Density-matrix bounds for the borylmethyl anion (H₂BCH₂⁻) as its C–H bonds stretch, (8e, 8o)

The model geometry is planar C2v, with these bond lengths in Å: B–C 1.46; C–H1, C–H2 1.10; B–H3, B–H4 1.24. Angles: H1–C–B 124°, H3–B–C 122°. From there C–H1 and C–H2 are set to r = 0.9, 1.1, 1.3, 1.6, 1.9, 2.2 and 2.8 Å, the pieces moving rigidly. At each point H is the Coulomb Hamiltonian of 8 electrons in the 8 natural orbitals of a ¹A₁ CASSCF/cc-pVDZ solution, with 4 inner orbitals (3 a₁, 1 b₂) kept full. This finite model is defined by its integrals in double precision, and its lower bounds say nothing about the continuum.

Orbitals at 1.1 Å (C2v labels; main atomic weights):
1 (a₁): σ(B–C); C 2s 46%, B 2p 27%
2 (a₁): σ(B–C, C–H); C 2p 49%, H1/H2 1s 38%
3 (b₂): σ(C–H); C 2p 50%, H1/H2 1s 49%
4 (b₁): π(B–C); C 2p 63%, B 2p 36%
5 (b₁): π*(B–C); B 2p 53%, C 2p 36%, non-valence 11%
6 (a₁): σ*(C–H); H1/H2 1s 49%, C 2s 33%
7 (b₂): σ*(C–H); H1/H2 1s 45%, C 2p 42%, non-valence 12%
8 (a₁): σ*(B–C); B 2s 30%, B 2p 24%, C 2p 24%

E(r) is H's lowest singlet eigenvalue, in millihartree (mEh) from −64.826 hartree. The correlation energy will mean its depth below the restricted Hartree–Fock solution of H that is reached from Φ, the closed-shell determinant of these orbitals with most weight in that state. How do the lower bounds hold up along this path, and do MP2 or coupled cluster fall below them?

Energy bounds are rounded outwards (lower ones down, upper ones up), and MP2, CCSD and CCSD(T) energies towards E. The bounds' gaps, and the percentages that follow, come from the printed numbers.

⟨H⟩ is linear in the one- and two-electron density matrices (the moments), so its minimum under conditions that every state obeys is a lower bound, here certified in interval arithmetic. The minimizing moments are called the optimum. With annihilators a, occupations n = a†a and their total N, ⟨B†B⟩ ≥ 0 for any linear combination B of monomials aa (D), a†a† (Q) or a†a (G). For aaa (T1) or a†aa (T2), the three-electron terms cancel in ⟨B†B + BB†⟩ ≥ 0. The moments are spin-invariant, and obey the sum rules ⟨X(N − 8)⟩ = ⟨XS_z⟩ = 0 for X = 1 or a†a.

Full CI gives the trial state Ψ (¹A₁), which is numerically exact, so the gaps below are the lower bounds' own slack.
r | natural occupations | weight of Φ | correlation energy | E ≤
0.9 Å | 1.99 1.99 1.98 1.95 0.05 0.02 0.01 0.01 | 0.95 | 82.7 | −8.984
1.1 Å | 1.98 1.98 1.98 1.95 0.05 0.02 0.02 0.02 | 0.94 | 92.3 | −92.492
1.3 Å | 1.98 1.96 1.96 1.95 0.05 0.04 0.03 0.02 | 0.93 | 105 | −66.859
1.6 Å | 1.98 1.94 1.93 1.92 0.09 0.06 0.06 0.02 | 0.89 | 127 | 18.227
1.9 Å | 1.98 1.93 1.87 1.84 0.19 0.10 0.07 0.02 | 0.82 | 154 | 95.526
2.2 Å | 1.98 1.93 1.79 1.71 0.34 0.16 0.07 0.02 | 0.73 | 185 | 149.961
2.8 Å | 1.98 1.93 1.87 1.18 0.83 0.12 0.07 0.02 | 0.51 | 254 | 199.888

Lower bounds, with each gap as a share of the correlation energy:
r | DQ | DQG | DQG+T1 | DQG+T1+T2
0.9 Å | −458 (543%) | −18.18 (11%) | −11.50 (3.0%) | −9.221 (0.29%)
1.1 Å | −585 (534%) | −104.73 (13%) | −95.76 (3.5%) | −92.847 (0.38%)
1.3 Å | −602 (510%) | −82.14 (15%) | −71.33 (4.3%) | −67.377 (0.49%)
1.6 Å | −577 (469%) | −1.47 (16%) | 11.30 (5.5%) | 17.401 (0.65%)
1.9 Å | −582 (440%) | 71.2 (16%) | 85.64 (6.4%) | 94.341 (0.77%)
2.2 Å | −601 (406%) | 122.3 (15%) | 137.57 (6.7%) | 148.488 (0.80%)
2.8 Å | −664 (340%) | 175.6 (9.6%) | 188.66 (4.4%) | 198.723 (0.46%)
mean seconds | 0.05 | 0.08 | 0.2 | 1.3

Next is the DQG optimum, uncertified. An eigenvalue is the least value of a condition's mean square over B with coefficients of norm 1 (– if above −10⁻⁵). At 2.8 Å another singlet is so close that the optimum may resemble a mixture of states.
r | DQG gap | largest difference from Ψ's occupations | T1 eigenvalue | T2 eigenvalue | gap closed by T1
0.9 Å | 9.196 | 0.0059 | −0.0058 | −0.0086 | 73%
1.1 Å | 12.238 | 0.0077 | −0.0078 | −0.012 | 73%
1.3 Å | 15.281 | 0.010 | −0.010 | −0.015 | 71%
1.6 Å | 19.697 | 0.019 | −0.014 | −0.020 | 65%
1.9 Å | 24.326 | 0.040 | −0.018 | −0.024 | 59%
2.2 Å | 27.661 | 0.056 | −0.025 | −0.030 | 55%
2.8 Å | 24.288 | 0.091 | −0.029 | −0.039 | 54%

At 1.1 Å, Ψ has the leading weights |22220000⟩ 0.945, |22202000⟩ 0.016, |21120110⟩ 0.0057 (digits are occupations of that point's natural orbitals, in order). The DQG optimum violates T1, for example on orbitals 1 [σ(B–C)], 3 [σ(C–H)] and 7 [σ*(C–H)]. Take B₁ = a₃↑a₁↓a₁↑ and B₂ = a₇↓a₇↑a₃↑ (braces are anticommutators).
rounded mean of | Ψ | DQG
{B₁†, B₁} = n₁↑n₁↓n₃↑ + (1−n₁↑)(1−n₁↓)(1−n₃↑) = 1 − n₁↑ − n₁↓ − n₃↑ + n₁↑n₁↓ + n₁↑n₃↑ + n₁↓n₃↑ | 0.9750 | 0.9821
{B₂†, B₂} = n₃↑n₇↑n₇↓ + (1−n₃↑)(1−n₇↑)(1−n₇↓) | 0.0024 | 0.0014
{B₁†, B₂} = [n₃↑ + (1−n₃↑)]a†₁↑a†₁↓a₇↓a₇↑ = a†₁↑a†₁↓a₇↓a₇↑ | −0.0159 | −0.0615
In the last column the cross term's size exceeds the Cauchy–Schwarz limit √(0.9821×0.0014) = 0.0371. For B = B₁ + 11B₂, ⟨B†B + BB†⟩ = 0.9821 + 121×0.0014 − 22×0.0615 = −0.2015, against 0.9156 in Ψ. Alone, this 2×2 block gives E ≥ −104.60, closing 1.1% of the gap.

That optimum also violates T2, for example on orbitals 1 [σ(B–C)], 3 [σ(C–H)], 4 [π(B–C)], 7 [σ*(C–H)] and 8 [σ*(B–C)]. Take B₁ = a†₄↓a₈↑a₃↑ and B₂ = a†₄↓a₇↑a₁↑.
rounded mean of | Ψ | DQG
{B₁†, B₁} = n₃↑(1−n₄↓)n₈↑ + (1−n₃↑)n₄↓(1−n₈↑) = n₄↓ − n₃↑n₄↓ + n₃↑n₈↑ − n₄↓n₈↑ | 0.0128 | 0.0140
{B₂†, B₂} = n₁↑(1−n₄↓)n₇↑ + (1−n₁↑)n₄↓(1−n₇↑) | 0.0058 | −0.0002
{B₁†, B₂} = [(1−n₄↓) + n₄↓]a†₃↑a†₈↑a₇↑a₁↑ = a†₃↑a†₈↑a₇↑a₁↑ | −0.0045 | −0.0054
The last column's −0.0002 for B₂ is already impossible, and the cross term makes it worse. For B = B₁ + 2B₂, ⟨B†B + BB†⟩ = 0.0140 − 4×0.0002 − 4×0.0054 = −0.0084, against 0.0180 in Ψ. Alone, this 2×2 block gives E ≥ −104.70, closing 0.2% of the gap.

At 2.2 Å, where the DQG gap is largest in mEh, Ψ has the leading weights |22220000⟩ 0.729, |22111100⟩ 0.084, |22202000⟩ 0.067. The DQG optimum violates T1, for example on orbitals 2 [π(B–C)] and 7 [π*(B–C)]. For B = a₇↑a₂↓a₂↑, {B†, B} = n₂↑n₂↓n₇↑ + (1−n₂↑)(1−n₂↓)(1−n₇↑) = 1 − n₂↑ − n₂↓ − n₇↑ + n₂↑n₂↓ + n₂↑n₇↑ + n₂↓n₇↑ has the mean 0.002 in Ψ, but −0.010 in that optimum. Alone, this inequality gives E ≥ 122.7, closing 1.4% of the gap.

That optimum also violates T2, for example on orbitals 5, 6 [σ*(C–H)]. For B = a†₆↓a₆↑a₅↑, {B†, B} = n₅↑n₆↑(1−n₆↓) + (1−n₅↑)(1−n₆↑)n₆↓ = n₆↓ + n₅↑n₆↑ − n₅↑n₆↓ − n₆↑n₆↓ has the mean 0.005 in Ψ, but −0.011 in that optimum. Alone, this inequality gives E ≥ 122.5, closing 0.7% of the gap.

At 2.8 Å, Ψ has the leading weights |22220000⟩ 0.511, |22202000⟩ 0.345, |22111100⟩ 0.076. The DQG optimum violates T1, for example on orbitals 2 [π(B–C)], 4 [σ(C–H)] and 7 [π*(B–C)]. For B = a₇↑a₄↑a₂↑, {B†, B} = n₂↑n₄↑n₇↑ + (1−n₂↑)(1−n₄↑)(1−n₇↑) = 1 − n₂↑ − n₄↑ − n₇↑ + n₂↑n₄↑ + n₂↑n₇↑ + n₄↑n₇↑ has the mean 0.002 in Ψ, but −0.012 in that optimum. Alone, this inequality gives E ≥ 175.8, closing 0.8% of the gap.

MP2, CCSD (iterated from the CISD amplitudes) and CCSD(T) are floating-point values for the same H, on the restricted Hartree–Fock solution that Φ relaxes to. A value below a lower bound is marked with the first rung that shows it. Unmarked values lie above E.
r | HOMO–LUMO gap (hartree) | MP2 | CCSD | CCSD(T)
0.9 Å | 0.67 | 2.2 | −8.50 | −8.67
1.1 Å | 0.66 | −78.0 | −91.81 | −92.14
1.3 Å | 0.65 | −47.5 | −65.87 | −66.41
1.6 Å | 0.51 | 47.8 | 20.11 | 18.90
1.9 Å | 0.41 | 138.8 | 99.2 | 96.53
2.2 Å | 0.33 | 209.2 | 157.0 | 151.41
2.8 Å | 0.18 | 282.9 | 202.2 | 190.7 < DQG+T1+T2
CCSD(T) is below this H's exact energy at 2.8 Å, by at least 198.723 − 190.7 = 8.023 mEh (3.2% of the correlation energy).

One point's lower bound and another's upper bound enclose E(2.8 Å) − E(1.1 Å), which the trial energies put at 292.38.
conditions | at least | at most | width over that
DQG | 175.6 − (−92.492) = 268.092 | 199.888 − (−104.73) = 304.618 | 12%
DQG+T1 | 188.66 − (−92.492) = 281.152 | 199.888 − (−95.76) = 295.648 | 5.0%
DQG+T1+T2 | 198.723 − (−92.492) = 291.215 | 199.888 − (−92.847) = 292.735 | 0.52%
DQG proves that 1.1 Å is the lowest of these points in this orbital space, whereas DQ cannot rule out 0.9 Å, 1.3 Å, 1.6 Å, 1.9 Å, 2.2 Å or 2.8 Å.